Extended Bose–Hubbard model on the three-dimensional Lieb lattice at filling 1

Each site of the infinite three-dimensional Lieb lattice (A sites at the corners of cubes and B sites on their edges) holds any number of bosons, n = b†b. An A site (1/4 of all) has 6 neighbours, and a B site has 2 neighbours.
H = −Σ_⟨ij⟩ K_ij + 4 Σ_⟨ij⟩ n_i n_j + Σ u_i, with K_ij = b_i†b_j + h.c. and u = 8n(n − 1).
Bound e, the lowest energy per site at mean density ⟨n⟩ = 1.

Bounds and percentage ranges are rounded outwards (lower ends down, upper ends up). Gaps and other percentages come from the printed numbers.

Anderson's bound writes H as a sum of overlapping cluster Hamiltonians h, each at least its lowest level. A chemical potential handles the density: replacing u by v = u − 13.8n shifts e by −13.8. Each h conserves N = Σ n, so small N can be diagonalized (levels at or near the minimum are rounded down, to certified floors). For the tail of large N, h is bounded by a sum of one-site floors, since ±K_ij ≤ n_i + n_j, and n_i n_j ≥ 0.
A bond, from A to B, has h = −K₁₂ + 4n₁n₂ + (1/6)v₁ + ½v₂. On |0, 2⟩, |1, 1⟩, |2, 0⟩ it is [−5.8, −√2, 0; −√2, −5.2, −√2; 0, −√2, −29/15]. For N = 0…5 the lowest levels are 0, −7.108, −7.1114, −3.115, 3.518, 12.606. For whole n the floor is (4/3)n² − (139/30)n ≥ 5n − 17.2 on A and 4n² − 11.9n ≥ 5n − 17.8 on B, so h ≥ 5N − 35, which is at least −5 from N = 6 on. So e ≥ 13.8 + 3/2 × (−7.1114) ≥ 3.132.

For the star of bonds around an A site, let h be u − 15.67n at the centre, plus the mean of 3u − 47.01n − 6K + 24n n_centre over its 6 neighbours. For N = 0…11 the lowest levels are 0, −16.373, −22.694, −28.039, −33.905, −40.507, −47.566, −48.5025, −48.5028, −48.167, −47.675, −47.102, and none is below −46.482 from there to N = 19. For whole n the floor is 8n² − 29.67n ≥ 8n − 43.34 on the centre and 4n² − 12.835n ≥ 8n − 26.505 on each of 6 tips, so h ≥ 8N − 202.37, which is at least −42.37 from N = 20 on. The stars add up to H with u replaced by u − 15.67n, so e ≥ 15.67 + 1/4 × (−48.5028) ≥ 3.544.

Trial states bound e from above. The best Gutzwiller product of one-site states that was found has probabilities P(0), P(1), … ≈ 0.933, 0.066, 0.001, <0.001, … with |⟨b⟩| = 0.26 on A, and 0.001, 0.688, 0.310, 0.001, <0.001, … with |⟨b⟩| = 0.70 on B. From its unrounded amplitudes, on-site energy 3.752, neighbours' interaction 0.532 and hopping −0.546 give e ≤ 3.738. Products of clusters of 2 and 1 sites, holding 1/6 of the bonds, give 3.720. Those of 4 sites, holding 1/2 of the bonds, give 3.683.

In the table, a cluster's bonds first have equal weights within a class, each with its share of its ends. Then each u, n, K_ij and n_i n_j gets its own weight. The chemical potential is optimized for every entry. Sectors up to the listed N (lower for a row's smaller clusters) are certified one by one, on symmetric states, which hold the lowest level by Perron–Frobenius. A double star is a bond and every bond that touches it. An asterisk means that the tail's floor is reached, so a higher N could do better. Gaps from the reweighted bounds to 3.683 are relative to T = 0.641, the size of the hopping energy in the cluster product.
clusters | sites | N ≤ | states in the largest sector | e ≥ (equal) | e ≥ (reweighted) | gap | seconds
bonds | 2 | 24 | 25 | 3.135 | 3.135 | 85% | 0.1
stars | 7, 3 | 21 | 1844 | 3.388 | 3.544 | 22% | 1
double stars | 8 | 23 | 51328 | 3.493 | 3.546* | 21% | 53

For the double stars, leaving the weights of n, of u or of the bonds unoptimized gives 3.539, 3.544 or 3.521. With all weights free, also making equivalent sites agree on every P(n) up to n = 4 gives 3.547. Thus 3.547 ≤ e ≤ 3.683, and the Gutzwiller bound is too high by 8.5% to 30% of T.

With the hopping scaled by s, using reweighted stars:
s | e ≥ | Gutzwiller e ≤ | its largest |⟨b⟩|
1/4 | 3.970 | 3.985 | 0.67
1/2 | 3.883 | 3.937 | 0.68
3/4 | 3.740 | 3.856 | 0.69
5/4 | 3.299 | 3.582 | 0.72
3/2 | 3.010 | 3.387 | 0.73
2 | 2.313 | 2.880 | 0.77
As e is concave in s, the true hopping energy at s = 1 is at least (3.01 − 3.683)/0.5 = −1.346 and at most (3.683 − 3.883)/0.5 = −0.4.